Extending a lower bound as orbitals are added: 5 electrons in 5 orbitals of the radical C1=N[N]1

The radical CHN₂ (SMILES C1=N[N]1, with its heavy atoms numbered from the left). Bond lengths in Å: C–N2, C–N3 1.29; N2–N3 1.48. We keep 5 electrons in 5 localized ROHF/6-31G* orbitals of the doublet, and freeze the other 16. Filled in the mean field: 1 = σ(C–N3), 2 = π(C–N2–N3). Half filled: 3 = π*(N2–N3). Empty: 4 = p(C) − p(N2) − p(N3), 5 = σ*(C–N3).

Let a_p and b_p remove an up and a down electron from orbital p, and E_pq = a_p†a_q + b_p†b_q. Then H = Σ h_pq E_pq + ½ Σ (pq|rs) (E_pq E_rs − δ_qr E_ps) is defined by these rounded integrals, with h_pq = h_qp and (pq|rs) = (qp|rs) = (rs|pq). Any others are set to zero. That can drop small repulsion integrals, apart from their mean field, which we add to h. With that and the rounding, this H is only a model of the active space. Energies are in millihartree.
h11 = −3163, h22 = −2385, h33 = −2029, h44 = −1949, h55 = −1896, h15 = 117, h23 = 184, h24 = −4, h34 = −128
(11|11) = 802, (11|22) = 490, (11|33) = 456, (11|44) = 493, (11|55) = 706, (22|22) = 467, (22|33) = 451, (22|44) = 455, (22|55) = 478, (33|33) = 502, (33|44) = 409, (33|55) = 446, (44|44) = 506, (44|55) = 502, (55|55) = 683
(12|12) = 40, (13|13) = 25, (14|14) = 18, (15|15) = 164, (23|23) = 123, (24|24) = 103, (25|25) = 20, (34|34) = 78, (35|35) = 15, (45|45) = 32
(11|15) = −43, (11|23) = −106, (11|24) = 26, (11|34) = 65, (22|15) = −6, (22|24) = −5, (33|15) = −66, (33|24) = −79, (44|15) = 43, (44|24) = 56, (55|15) = −32, (55|23) = −91, (55|24) = 30, (55|34) = 65
(12|13) = −28, (12|14) = 9, (12|25) = 3, (12|35) = 14, (12|45) = 31, (13|14) = 2, (13|25) = 7, (13|35) = −16, (13|45) = −18, (14|25) = 18, (14|35) = −8, (14|45) = 14, (15|23) = 57, (15|24) = 82, (15|34) = −49, (23|34) = −92, (25|35) = −11, (25|45) = 9, (35|45) = 9

We have numbered the empty orbitals roughly in order of falling occupation, from a preliminary diagonalization of the whole active space. We begin with orbitals 1 to 4, dropping every term of H that has another, and then bring back orbital 5. H, E₀, the operators and the sums over orbitals always refer to the orbitals kept so far.

E₀ is the lowest energy of this finite-basis H for 5 electrons with total spin 1/2. ⟨H⟩ is linear in the moments γ_pq = ⟨E_pq⟩ and Γ(pq|rs) = ⟨E_pq E_rs⟩ − δ_qr γ_ps, the spin-free one- and two-electron reduced density matrices (RDMs). As H is real, we can take the state to be real, with γ_pq = γ_qp and Γ(pq|rs) = Γ(rs|pq) = Γ(qp|sr). Minimizing ⟨H⟩ over all values of the moments that meet a chosen set of necessary conditions is a semidefinite program, and gives a lower bound (the variational 2-RDM method, or bootstrap).

Our operators are the excitations E_pq, the triplet excitations M_pq = √6 b_p†a_q, the singlet pairs S_pq = b_q a_p + b_p a_q, the triplet pairs T_pq = √6 a_q a_p, the hole pairs S† and T†, and c_p = √2 a_p and c†. The square roots only clear fractions. Averaging a state over all directions of its spin leaves γ and Γ unchanged, so we always do so, for trial states too. Then γ and Γ determine the averages of our operators' products. Normal ordering gives
⟨E_pq†E_rs⟩ = δ_pr γ_qs + Γ(qp|rs)
⟨M_pq†M_rs⟩ = 3δ_pr γ_qs − Γ(qp|rs) − 2Γ(qs|rp)
⟨S_pq†S_rs⟩ = Γ(pr|qs) + Γ(ps|qr)
⟨T_pq†T_rs⟩ = Γ(pr|qs) − Γ(ps|qr)
For holes, add 2δ_pq w_rs + 2δ_rs w_pq − δ_ps w_rq − δ_rq w_ps to each Γ(pq|rs), where w = δ − γ.

The N-representability conditions that we impose are:
- Sum rules, two for the number of electrons and one for the total spin: Σ γ_pp = 5, Σ_r Γ(pq|rr) = 4γ_pq and Σ Γ(pq|qp) = −4.
- Box bounds: 0 ≤ γ_pp ≤ 2, 0 ≤ Γ(pp|qq) ≤ 4, and any other γ is within ±1 and Γ within ±2.
- ⟨A†A⟩ ≥ 0 for each single operator A above.
- The square O†O has ⟨O†O⟩ ≥ 0 for every real combination O of the operators in a chosen basis, so that their moment matrix ⟨A†B⟩ is positive semidefinite. It has a block for each type of operator, and the constant 1 counts as type E. Complete blocks give the P (S, T), Q (S†, T†) and G (E, M) conditions.

This H is small enough to diagonalize, so we do that first. To make a trial state, we take the main kets of the exact lowest state, and optimize and round their amplitudes. This trial state, which we don't normalize, gives an upper bound. In its kets, pq creates the singlet pair a_p†b_q† + a_q†b_p†, pp creates a_p†b_p†, and a lone p creates a_p†.
ψ = 50|11 22 3⟩ − 7|11 44 3⟩ − 6|11 34 2⟩ + 3|11 23 4⟩
Its energy is U ≈ −8349.431, and its correlation energy, counted from its first ket, is 39. The orbitals hold 2.00, 1.92, 1.00 and 0.08 electrons. By the gap we mean U minus the lower bound, and by a gain or loss a rise or fall of the lower bound. We also solve with complete blocks beforehand, and use that bound and E₀ to judge our progress and decide when to stop.

We start with these operators in the basis:
Complete blocks: T, T†
The bound is then −11480.

At each step we look for single operators or small groups that would rule out the current minimizer, and shortlist them, mainly by cheap estimates that use ψ. We try each candidate by solving again, and keep the one that raises the bound most per operator. Those that we show or work through are picked afterwards: the winner, and a sample that favours large gains and violations. Choices are made before rounding, and ties or very near ties are broken arbitrarily. Gains, losses and computed bounds follow from the rounded gaps, so a very small gain or loss shows as zero. Moments, matrix entries, weights and other diagnostics are each rounded from unrounded values, so they can disagree in the last digits, or show as zero when small. Numbers are computed in floating point unless they are called proved. Proved bounds are rounded outwards, and the windows between them come from the printed numbers, as do percentages. By the minimizer we mean the optimal moments, taken near their analytic centre if they aren't unique.

The dual solution is a certificate: it writes ⟨H⟩ as the bound plus nonnegative terms, such as weighted squares. A term's slack is its value in ψ, so the slacks add up to the gap and show where the bound, or ψ, falls short. In a tight certificate, an operator's square can therefore have a large weight only if the operator nearly annihilates ψ. A certificate's split into squares isn't unique, so squares that we quote in different places can come from different splits.

Step 1. The gap is 3131. We try 22 candidates, and show 8.
Terms with most slack, taking at most one from each block: 184(2 − Γ(23|43)) has 368; 179(2 − Γ(12|31)) has 357.
(a) The minimizer has Γ(23|34) = 2 (0.26 in ψ; coefficient −184 in ⟨H⟩, counting every term with this moment), Γ(24|33) = 2 (0.05 in ψ; coefficient −158 in ⟨H⟩), γ33 = 1, γ44 = 0, Γ(22|44) = 0, Γ(24|42) = 0 and Γ(33|33) = 0. For O = M24 + 0.8 M33,
⟨O†O⟩ = [3γ44 − 2Γ(22|44) − Γ(24|42)] + 0.64[3γ33 − 3Γ(33|33)] − 1.6[2Γ(23|34) + Γ(24|33)] = 0.00 + 1.92 − 9.60 = −7.68, against 1.2 in ψ.
Adding M24 and M33 would constrain Γ(23|34) and Γ(24|33), whose box-bound terms have slack 320 + 317 = 637. They gain 625.
(b) The minimizer has Γ(24|33) = 2 (0.05 in ψ; coefficient −158 in ⟨H⟩) and Γ(23|34) = 2 (0.26 in ψ; coefficient −184 in ⟨H⟩). For A = S23† and B = S34†,
⟨A†A⟩ = 2 − γ22 − γ33 + Γ(22|33) + Γ(23|32) = 0
⟨A†B⟩ = −γ24 + Γ(23|34) + Γ(24|33) = 4, ⟨B†B⟩ = 2 − γ33 − γ44 + Γ(33|44) + Γ(34|43) = 1
So O = A − 0.9B has ⟨O†O⟩ = −6.4, against 0.42 in ψ.
Adding S23† and S34† would constrain Γ(23|34) and Γ(24|33), whose box-bound terms have slack 320 + 317 = 637. They gain 777.
(c) The minimizer has Γ(11|24) = −2 (0.10 in ψ; coefficient 52 in ⟨H⟩) and Γ(11|23) = 2 (0.00 in ψ; coefficient −212 in ⟨H⟩). For A = M12, B = M13 and C = M14,
⟨A†A⟩ = 3γ22 − 2Γ(11|22) − Γ(12|21) = 0
⟨A†B⟩ = 3γ23 − 2Γ(11|23) − Γ(12|31) = −6, ⟨B†B⟩ = 3γ33 − 2Γ(11|33) − Γ(13|31) = 0
⟨A†C⟩ = 3γ24 − 2Γ(11|24) − Γ(12|41) = 6, ⟨B†C⟩ = 3γ34 − 2Γ(11|34) − Γ(13|41) = 6, ⟨C†C⟩ = 3γ44 − 2Γ(11|44) − Γ(14|41) = 0
So O = A + B − C has ⟨O†O⟩ = −36, against 0 in ψ.
Adding M12, M13 and M14 would constrain Γ(12|31), Γ(11|23), Γ(13|41), Γ(11|24) and 2 more, whose box-bound terms have slack 357 + 179 + 179 + 107 + 118 = 940. They gain 963.
Gains from other candidates: E23, E32 and E34 → 966; M11 and M32 → 506; M13, M14 and M21 → 416; S23 and S34 → 708; S24 and S33 → 368.
We keep S23† and S34†. To see why S23† and S34† go together, note that S23†|11 34 2⟩ = −S34†|11 22 3⟩ and S23†|11 23 4⟩ = 2 S34†|11 22 3⟩. In ψ, |11 34 2⟩, |11 23 4⟩ and |11 22 3⟩ have amplitudes −6, 3 and 50, so they cancel in S23† − 0.24 S34†. Its square averages to 0.0043 in ψ, against 0.072 for S23† alone. The new certificate has S34† in the square of S23† − 0.4 S34†, with weight 256.

In tables, O combines the new operators, and perhaps some already in the basis, so that its square has a negative average at the minimizer.

Step 2. The gap is 2354. We try 22 candidates, and show 9.
The off-diagonal moments that lower the minimizer's energy most, relative to ψ, are Γ(11|23) = 2 (0.00 in ψ; coefficient −212 in ⟨H⟩), Γ(23|43) = 2 (0.00 in ψ; coefficient −184 in ⟨H⟩), Γ(11|34) = −2 (0.00 in ψ; coefficient 130 in ⟨H⟩) and Γ(23|23) = −2 (0.00 in ψ; coefficient 123 in ⟨H⟩).
add | O | ⟨O†O⟩ | in ψ | gain
E12, E13 | E12 − E13 | −4.0 | 0 | 536
M12, M13 | M12 + M13 | −12 | 0 | 536
M12, M13, M14 | M13 + 0.7 M12 − 0.7 M14 | −17 | 0 | 809
M13, M14, M21 | M13 − M14 + M21 | −36 | 0.3 | 415
M14, M21, M31 | M14 − M21 − 0.9 M31 | −31 | 2.7 | 319
S11† | S11† − S23† | −7.9 | 0.07 | 120
S22† | S22† + S23† | −2.9 | 0.15 | 0
S22†, S24†, S33† | S22† − S24† + S33† | −23 | <0.1 | 1026
S33† | S23† + S33† | −3.0 | 0.07 | 0
We keep S22†, S24† and S33†.

Steps 3 to 10, showing only what we keep:
step | gap | add | O | ⟨O†O⟩ | in ψ | gain
3 | 1328 | S44† | S24† + 0.9 S44† | −7.0 | 2.8 | 501
4 | 827 | S11† | S11† + 0.7 S33† + 0.7 S34† | −11 | 0.5 | 320
5 | 507 | S12†, S13† | S12† − S13† | −5.8 | 0 | 260
6 | 246.7 | S14† | S13† + S14† | −6.5 | 0 | 186.0
7 | 60.7 | S33, S44 | S33 + S44 | −2.3 | 0.07 | 28.6
8 | 32.1 | S24 | S44 + 0.9 S24 | −0.79 | 0.048 | 7.8
9 | 24.32 | S23, S34 | S34 − 0.4 S23 | −0.19 | 0.011 | 12.37
10 | 11.95 | S22 | S44 + 0.2 S22 | −0.15 | 0.013 | 9.45

With 16 operators added, the gap is 2.500. We stop here, and accept this gap against the 1.993 that complete blocks would leave. We try removing each operator in turn, and drop 9 that add little. We keep these, with a gap of 2.500:
Complete blocks: S†
Block S: all but S11, S12, S13 and S14
Block T†: T12†, T13†, T14†

The sum-of-squares certificate for the conditions that we chose, rounded to rational numbers and verified in exact arithmetic, proves E₀ ≥ −8351.931.

With the trial state, we have proved −8351.931 ≤ E₀ ≤ −8349.430, a window of 2.501, or 6.4% of ψ's correlation energy. Our earlier diagonalization gave E₀ ≈ −8349.603, so the lower bound is off by 2.328 and the upper by 0.173.

Now bring back orbital 5, σ*(C–N3). That can lower E₀, so the last lower bound need not hold.

As before, we first diagonalize H, solve with complete blocks, and make a trial state:
ψ = 100|11 22 3⟩ − 13|11 44 3⟩ − 12|11 34 2⟩ + 6|11 23 4⟩ − 6|22 55 3⟩ − 4|11 22 4⟩ + 2|11 33 2⟩ + 2|12 45 3⟩ + 2|13 22 5⟩ + 2|15 22 4⟩ − 2|15 24 3⟩ + 2|15 33 2⟩ − |11 55 3⟩ + |34 55 2⟩ + |44 55 3⟩
Its energy is U ≈ −8372.573, and its correlation energy, counted from its first ket, is 63. The orbitals hold 1.99, 1.92, 1.00, 0.08 and 0.01 electrons.

With the basis that we have, the bound is −12869.

No operator in the basis acts on the new orbital yet. So for as long as box bounds account for over 30% of the gap, we try whole classes of operators that do, and keep the class that gains most per operator if it closes at least a fifth of the gap. The gap is 4496.
Terms with most slack: 181(2 − Γ(23|55)) has 362; 164(2 + Γ(15|42)) has 331; 164(2 + Γ(15|24)) has 310.
Off the diagonal, the energy is lowered most by Γ(23|55) = 2 (0.00 in ψ; coefficient −182 in ⟨H⟩), Γ(15|42) = −2 (0.02 in ψ; coefficient 164 in ⟨H⟩), Γ(15|24) = −2 (−0.11 in ψ; coefficient 164 in ⟨H⟩) and Γ(15|15) = −2 (−0.12 in ψ; coefficient 164 in ⟨H⟩).
add | gain
E15, E25, E35, E45 | 116
E15, E25, E35, E45, E51, E52, E53, E54, E55 | 670
E51, E52, E53, E54 | 73
M15, M25, M35, M45 | 572
M15, M25, M35, M45, M51, M52, M53, M54, M55 | 1101
M51, M52, M53, M54 | 271
S15, S25, S35, S45, S55 | 889
S15†, S25†, S35†, S45†, S55† | 2254
T15, T25, T35, T45 | 0
T15†, T25†, T35†, T45† | 11
We keep S15†, S25†, S35†, S45† and S55†.

The gap is 2242.
Slack in each block or other part of the certificate, leaving out any that rounds to zero: box bounds 2120, single operators 8, S 2, S† 110, T† 2.
Off the diagonal, the energy is lowered most by Γ(23|55) = 2 (0.00 in ψ; coefficient −182 in ⟨H⟩), Γ(15|42) = −1.97 (0.02 in ψ; coefficient 164 in ⟨H⟩) and Γ(15|24) = −2 (−0.11 in ψ; coefficient 164 in ⟨H⟩).
add | gain
E15, E25, E35, E45 | 317
E15, E25, E35, E45, E51, E52, E53, E54, E55 | 357
E51, E52, E53, E54 | 55
M15, M25, M35, M45 | 420
M15, M25, M35, M45, M51, M52, M53, M54, M55 | 486
M51, M52, M53, M54 | 70
S15, S25, S35, S45, S55 | 77
T15, T25, T35, T45 | 465
T15†, T25†, T35†, T45† | 1499
We keep T15†, T25†, T35† and T45†.

The gap is 743.
Off the diagonal, the energy is lowered most by Γ(23|55) = 1.80 (0.00 in ψ; coefficient −182 in ⟨H⟩), Γ(34|55) = −1.81 (0.00 in ψ; coefficient 130 in ⟨H⟩) and Γ(24|33) = 1.28 (0.05 in ψ; coefficient −158 in ⟨H⟩).
add | gain
E15, E25, E35, E45 | 124
E15, E25, E35, E45, E51, E52, E53, E54, E55 | 187
E51, E52, E53, E54 | 22
M15, M25, M35, M45 | 283
M15, M25, M35, M45, M51, M52, M53, M54, M55 | 337
M51, M52, M53, M54 | 63
S15, S25, S35, S45, S55 | 163
T15, T25, T35, T45 | 242
We keep M15, M25, M35 and M45.

The gap is 460.
Terms with most slack: the square of T12† − 0.75 T13† − 0.46 T45† − 0.38 T35† + … with weight 65 has 103; the square of S11† + 0.61 S55† + 0.43 S44† + 0.38 S24† + … with weight 38 has 69.
Off the diagonal, the energy is lowered most by Γ(34|55) = −1.11 (0.00 in ψ; coefficient 130 in ⟨H⟩), Γ(12|54) = −1.98 (0.00 in ψ; coefficient 62 in ⟨H⟩) and Γ(13|54) = 2 (0.00 in ψ; coefficient −36 in ⟨H⟩).
add | gain
E15, E25, E35, E45 | 87
E15, E25, E35, E45, E51, E52, E53, E54, E55 | 141
E51, E52, E53, E54 | 44
M51, M52, M53, M54 | 47
M51, M52, M53, M54, M55 | 54
S15, S25, S35, S45, S55 | 121
T15, T25, T35, T45 | 78
We keep S15, S25, S35, S45 and S55.

We try the classes once more, but the one that gains most per operator would close less than a fifth of the gap, so we leave it out.

Step 1. The gap is 339. We try 26 candidates, and show 10.
Terms with most slack: the square of T12† − 0.79 T13† − 0.41 T45† − 0.32 T35† + … with weight 77 has 88; 26(2 − Γ(14|52)) has 52.
(a) The minimizer has Γ(12|54) = −2.00 (0.00 in ψ; coefficient 62 in ⟨H⟩), γ44 = 0.12, γ55 = 0.16, Γ(11|44) = 0.08, Γ(14|41) = −0.03, Γ(14|52) = 2, Γ(22|55) = 0.18 and Γ(25|52) = −0.13. For O = M14 − M25,
⟨O†O⟩ = [3γ44 − 2Γ(11|44) − Γ(14|41)] + [3γ55 − 2Γ(22|55) − Γ(25|52)] + 2[2Γ(12|54) + Γ(14|52)] = 0.23 + 0.25 − 4.00 = −3.52, against 0.02 in ψ.
Adding M14 gains 87.
(b) The minimizer has Γ(13|52) = 2 (0.00 in ψ; coefficient 14 in ⟨H⟩), γ22 = 1.88, Γ(11|22) = 3.64, Γ(12|21) = −1.83, Γ(12|53) = −2, Γ(33|55) = 0.18 and Γ(35|53) = −0.16. For O = M12 + M35,
⟨O†O⟩ = [3γ22 − 2Γ(11|22) − Γ(12|21)] + [3γ55 − 2Γ(33|55) − Γ(35|53)] − 2[Γ(12|53) + 2Γ(13|52)] = 0.19 + 0.28 − 4.00 = −3.53, against 0.05 in ψ.
Adding M12 gains 76.
(c) The minimizer has Γ(14|52) = 2 (0.00 in ψ; coefficient 36 in ⟨H⟩) and Γ(12|54) = −2.00 (0.00 in ψ; coefficient 62 in ⟨H⟩). For A = T15† and B = T24†,
⟨A†A⟩ = 6 − 3γ11 − 3γ55 + Γ(11|55) − Γ(15|51) = 0
⟨A†B⟩ = Γ(12|54) − Γ(14|52) = −4.00, ⟨B†B⟩ = 6 − 3γ22 − 3γ44 + Γ(22|44) − Γ(24|42) = 0
So O = A + B has ⟨O†O⟩ = −8.0, against 0.10 in ψ.
Adding T24† gains 52.
Gains from other candidates: E14 and E25 → 51; M13 → 67; S13 → 7; T15 and T24 → 52; T15, T24 and T34 → 96; T23† → 28; T23†, T24† and T34† → 138.
We keep M14. Since M14 puts an electron into the nearly full σ(C–N3), it nearly annihilates ψ, and its square averages to only 0.011 there. The new certificate has M14 in the square of M14 − 0.92 M45 − 0.79 M25 + 0.61 M35, with weight 16, and its cross terms with M14 supply 52 of the coefficient 62 of Γ(12|54) in ⟨H⟩.

If a square averages to −v at the minimizer, forcing it up to zero should raise the bound by about kv²/2, where k is its stiffness. A new operator often gains more than that, since it allows other squares too. One extra solve gives the stiffness of every square: 1/k = gᵀ(∇²Φ)⁻¹g, where g is the gradient of that average with respect to the independent moments, and Φ = −μ Σ log det is the interior-point solver's barrier, summed over the blocks and scalar inequalities, at the central path's point with μ = gap/200. These estimates can be a poor guide, so we leave them out at steps where box bounds account for much of the gap.

Step 2. The gap is 251.7. We try 23 candidates, and show 9.
Slack by part: box bounds 28, single operators 10, M 4, S 9, S† 86, T† 115.
(a) The minimizer has Γ(12|53) = −2 (0.00 in ψ; coefficient 28 in ⟨H⟩), γ33 = 0.99, γ55 = 0.17, Γ(11|33) = 1.82, Γ(13|31) = −0.91, Γ(13|52) = 2.00, Γ(22|55) = 0.16 and Γ(25|52) = −0.11. For O = M13 − M25,
⟨O†O⟩ = [3γ33 − 2Γ(11|33) − Γ(13|31)] + [3γ55 − 2Γ(22|55) − Γ(25|52)] + 2[2Γ(12|53) + Γ(13|52)] = 0.24 + 0.30 − 4.00 = −3.46, against 0.03 in ψ.
Adding M13 would give the enlarged matrix the lowest eigenvalue −1.8, whose eigenvector's square has stiffness 67, which suggests a gain of 109. It gains 28.3.
(b) The minimizer has γ22 = 1.87, Γ(12|21) = −1.83 and Γ(35|53) = −0.17. For O = E12 + E35,
⟨O†O⟩ = [γ22 + Γ(12|21)] + [γ55 + Γ(35|53)] + 2Γ(12|53) = 0.04 + 0.00 − 4.00 = −3.96, against 0.02 in ψ.
Adding E12 and E35 would give eigenvalue −2.0 and stiffness 77, so we expect 154. They gain 27.8.
Gains from other candidates: E13 and E25 → 27.0; M12 → 27.4; M41 → 15.6; S11 → 3.8; T15 and T23 → 27.2; T23† → 28.0; T24† → 5.0.
We keep M13, which moves an electron from π*(N2–N3) to σ(C–N3) and flips its spin. Since M13 puts an electron into the nearly full σ(C–N3), it nearly annihilates ψ, and its square averages to only 0.020 there. The new certificate has M13 in the square of M45 + 0.82 M25 − 0.71 M14 − 0.51 M13 + …, with weight 17, and its cross terms with M13 supply all of the coefficient 28 of Γ(12|53) in ⟨H⟩.

Step 3. The gap is 223.4. We try 23 candidates, and show 10.
Terms with most slack: the square of T12† − 0.78 T13† − 0.42 T45† − 0.32 T35† + … with weight 76 has 91; the square of S12† − 0.7 S13† + 0.42 S14† + 0.41 S45† + … with weight 119 has 31.
(a) The minimizer has Γ(15|44) = −0.42 (0.00 in ψ; coefficient 86 in ⟨H⟩), γ44 = 0.13, Γ(11|44) = 0.07, Γ(14|41) = −0.04, Γ(14|45) = 0.27, Γ(44|55) = 0.15 and Γ(45|54) = −0.13. For O = M14 − M54,
⟨O†O⟩ = [3γ44 − 2Γ(11|44) − Γ(14|41)] + [3γ44 − 2Γ(44|55) − Γ(45|54)] + 2[Γ(14|45) + 2Γ(15|44)] = 0.29 + 0.22 − 1.14 = −0.63, against 0.24 in ψ.
Adding M54 would give eigenvalue −0.47 and stiffness 51, so we expect 5.6. It gains 8.3.
(b) The minimizer has Γ(15|24) = −0.80 (−0.11 in ψ; coefficient 164 in ⟨H⟩) and Γ(24|55) = 0.20 (0.00 in ψ; coefficient 60 in ⟨H⟩). For A = M25, B = M45 and C = M41,
⟨A†A⟩ = 3γ55 − 2Γ(22|55) − Γ(25|52) = 0.29
⟨A†B⟩ = −2Γ(24|55) − Γ(25|54) = −0.17, ⟨B†B⟩ = 3γ55 − 2Γ(44|55) − Γ(45|54) = 0.35
⟨A†C⟩ = −Γ(14|25) − 2Γ(15|24) = 1.20, ⟨B†C⟩ = 3γ15 − Γ(14|45) − 2Γ(15|44) = 0.95, ⟨C†C⟩ = 3γ11 − 2Γ(11|44) − Γ(14|41) = 5.38
So O = A + 0.8B − 0.3C has ⟨O†O⟩ = −0.45, against 0.43 in ψ.
Adding M41 would give eigenvalue −0.44 and stiffness 160, so we expect 15. It gains 16.9.
(c) The minimizer has Γ(15|24) = −0.80 (−0.11 in ψ; coefficient 164 in ⟨H⟩) and Γ(12|54) = −0.22 (0.00 in ψ; coefficient 62 in ⟨H⟩). For A = M14, B = M25 and C = M52,
⟨A†A⟩ = 3γ44 − 2Γ(11|44) − Γ(14|41) = 0.29
⟨A†B⟩ = −2Γ(12|54) − Γ(14|52) = 0.22, ⟨B†B⟩ = 3γ55 − 2Γ(22|55) − Γ(25|52) = 0.29
⟨A†C⟩ = −Γ(14|25) − 2Γ(15|24) = 1.20, ⟨B†C⟩ = −3Γ(25|25) = 0.03, ⟨C†C⟩ = 3γ22 − 2Γ(22|55) − Γ(25|52) = 5.41
So O = A − 0.6B − 0.2C has ⟨O†O⟩ = −0.13, against 0.16 in ψ.
Adding M52 would give eigenvalue −0.13 and stiffness 180, so we expect 1.5. It gains 2.9.
Gains from other candidates: E25 and E35 → 19.1; M53 → 5.8; S12 → 2.4; S14 → 6.3; T23† and T24† → 20.3; T23†, T24† and T34† → 24.0; T34† → 0.4.
We keep M41.

Step 4. The gap is 206.5. We try 23 candidates, and show 5.
Off the diagonal, the energy is lowered most by Γ(15|24) = −0.76 (−0.11 in ψ; coefficient 164 in ⟨H⟩), Γ(15|15) = −0.47 (−0.12 in ψ; coefficient 164 in ⟨H⟩) and Γ(15|34) = 0.61 (0.04 in ψ; coefficient −98 in ⟨H⟩).
Gains from some candidates: E25 and E35 → 18.8; M53 → 1.6; M54 → 4.9; T14 and T45 → 7.5; T24† → 2.9.
A larger group can help where its members can't. So when progress is slow, we may also add many of a block's operators at once, and repeatedly drop those that the certificate needs least. Of the groups along the way that are small enough for one step (never over 14) and keep over 15% of the gain that the pruning starts with, we take the one that gains most per operator. Blocks that are hardly violated or lack fewer than four operators are left out. A dash means that the operators added gain too little to be worth pruning, or that pruning left no such group.
block | lowest eigenvalue if complete | missing operators | gain from all | group left by pruning | its gain | per operator
E | −1.2 | 26 | 191.7 | E15, E23, E24, E32, E42, E43, E44, E51 | 151.2 | 18.9
M | −0.46 | 18 | 67.0 | M12, M23, M54, M55 | 22.8 | 5.7
S | −0.19 | 4 | 16.4 | – | – | –
T | −0.67 | 10 | 44.4 | T12, T13, T14, T25, T35, T45 | 41.5 | 6.9
We keep E15, E23, E24, E32, E42, E43, E44 and E51.

Step 5. The gap is 55.3. We try 25 candidates, and show 10.
Terms with most slack: the square of E15 + 0.35 E23 + 0.33 E24 + 0.27 E44 + … with weight 269 has 14; the square of T14† + 0.39 T12† + 0.2 T35† − 0.06 T25† + … with weight 55 has 9.
(a) The minimizer has Γ(14|45) = −0.140 (0.00 in ψ; coefficient 28 in ⟨H⟩), γ44 = 0.085, γ55 = 0.06, Γ(11|55) = 0.00, Γ(15|44) = −0.01, Γ(15|51) = 0.00 and Γ(44|44) = 0.060. For O = M44 − 0.8 M15,
⟨O†O⟩ = [3γ44 − 3Γ(44|44)] + 0.64[3γ55 − 2Γ(11|55) − Γ(15|51)] + 1.6[2Γ(14|45) + Γ(15|44)] = 0.08 + 0.12 − 0.46 = −0.26, against 0.17 in ψ.
Adding M44 would give eigenvalue −0.16 and stiffness 36, so we expect 0.5. It gains 0.5.
(b) The minimizer has Γ(11|44) = 0.14, Γ(14|41) = −0.08, Γ(44|55) = 0.06 and Γ(45|54) = −0.06. For O = S45 + 0.8 S14,
⟨O†O⟩ = [Γ(44|55) + Γ(45|54)] + 0.64[Γ(11|44) + Γ(14|41)] + 1.6[Γ(14|45) + Γ(15|44)] = 0.000 + 0.038 − 0.240 = −0.202, against 0.052 in ψ.
Adding S14 would give eigenvalue −0.17 and stiffness 290, so we expect 4.2. It gains 5.1.
(c) The minimizer has Γ(15|43) = 0.40 (−0.01 in ψ; coefficient −98 in ⟨H⟩) and Γ(34|43) = 0.07. For O = E15 − 0.9 E34,
⟨O†O⟩ = [γ55 + Γ(15|51)] + 0.81[γ44 + Γ(34|43)] − 1.8Γ(15|43) = 0.06 + 0.13 − 0.72 = −0.53, against 0.12 in ψ.
Adding E34 would give eigenvalue −0.38 and stiffness 350, so we expect 25. It gains 18.9.
Gains from other candidates: E13, E14 and E54 → 4.8; E31 and E45 → 2.5; M54 → 9.1; S11 → 0.6; S13 → 0.8; T14 and T35 → 6.2; T23† → 0.4.
We keep E34. Note that E34|11 34 2⟩ = −2 E32|11 22 3⟩ and E34|11 23 4⟩ = E32|11 22 3⟩. In ψ, |11 34 2⟩, |11 23 4⟩ and |11 22 3⟩ have amplitudes −12, 6 and 100, so they cancel in E34 − 0.3 E32. Its square averages to 0.0076 in ψ, against 0.10 for E34 alone. The new certificate has E34 in the square of E24 + 0.88 E15 − 0.64 E34 + 0.24 E32 + …, with weight 55, and its cross terms with E34 supply −62 of the coefficient −98 of Γ(15|43) in ⟨H⟩.

Step 6. The gap is 36.4. We try 27 candidates, and show 6.
Terms with most slack: the square of E15 + 0.28 E24 + 0.23 E23 + 0.21 E44 + … with weight 347 has 7; the square of S14† + 0.54 S12† + 0.19 S25† + 0.17 S45† + … with weight 106 has 6.
Off the diagonal, the energy is lowered most by Γ(15|15) = −0.23 (−0.12 in ψ; coefficient 164 in ⟨H⟩), Γ(15|33) = 0.11 (−0.02 in ψ; coefficient −132 in ⟨H⟩) and Γ(24|33) = 0.14 (0.05 in ψ; coefficient −158 in ⟨H⟩).
add | lowest eigenvector of the enlarged matrix | eigenvalue −v | eigenvector's square in ψ | k | kv²/2 | gain
1, E33 | 0.5 E33 − 0.5 E15 − 0.4 E24 − 0.4 + … | −0.14 | 0.022 | 760 | 7.4 | 11.8
E33 | 0.6 E15 + 0.6 E24 + 0.3 E44 − 0.2 E33 + … | −0.049 | 0.052 | 1200 | 1.4 | 3.6
M21 | 0.7 M25 − 0.5 M21 − 0.4 M45 − 0.2 M14 + … | −0.052 | 0.050 | 710 | 1.0 | 2.3
M44 | 0.7 M15 − 0.7 M44 | −0.20 | 0.089 | 34 | 0.7 | 0.7
S14 | 0.7 S45 + 0.6 S14 − 0.4 S35 + … | −0.16 | 0.036 | 200 | 2.6 | 2.6
T34† | T15† − 0.05 T34† | −0.0060 | 0.0093 | 7500 | 0.1 | 0.5
We keep the constant and E33.

With 32 operators added, the gap is 24.62. We stop here to keep the program small. We try removing each operator in turn, and drop M15, M41, M45 and T15†, which add little. The gap is then 24.80.

The sum-of-squares certificate for the conditions that we chose, rounded to rational numbers and verified in exact arithmetic, proves E₀ ≥ −8397.37. These are some of its main squares:
weight | operator | slack
438 | E15 + 0.16 E24 + 0.12 E51 + 0.11 E23 + … | 4.2
135 | S23† − 0.29 S24† + 0.29 S22† + 0.29 S33† + … | 0.7
121 | S11† − 0.14 S15† + 0.12 S22† + 0.11 S55† + … | 1.7
86 | S34 + 0.69 S24 − 0.34 S33 − 0.29 S23 + … | 0.6
66 | E24 − 0.93 E34 + 0.64 E23 − 0.4 E33 + … | 1.0
Note that E15|22 55 3⟩ = E51|11 22 3⟩. These kets have amplitudes −6 and 100 in ψ, so they cancel in E15 + 0.06 E51. Its square averages to 0.010 in ψ, against 0.017 for E15 alone.

With the trial state, we have proved −8397.37 ≤ E₀ ≤ −8372.57, a window of 24.80, or 39% of ψ's correlation energy. Our earlier diagonalization gave E₀ ≈ −8373.95, so the lower bound is off by 23.42 and the upper by 1.38.

Here is a summary, with the gaps that complete blocks would leave, alone and with the T1 and T2 conditions (⟨O†O + OO†⟩ ≥ 0 for every cubic O):
orbitals | operators kept | gap | with P, Q and G | with T1 and T2 too
4 | 19 | 2.500 | 1.993 | 0.178
5 | 47 | 24.80 | 9.27 | 2.045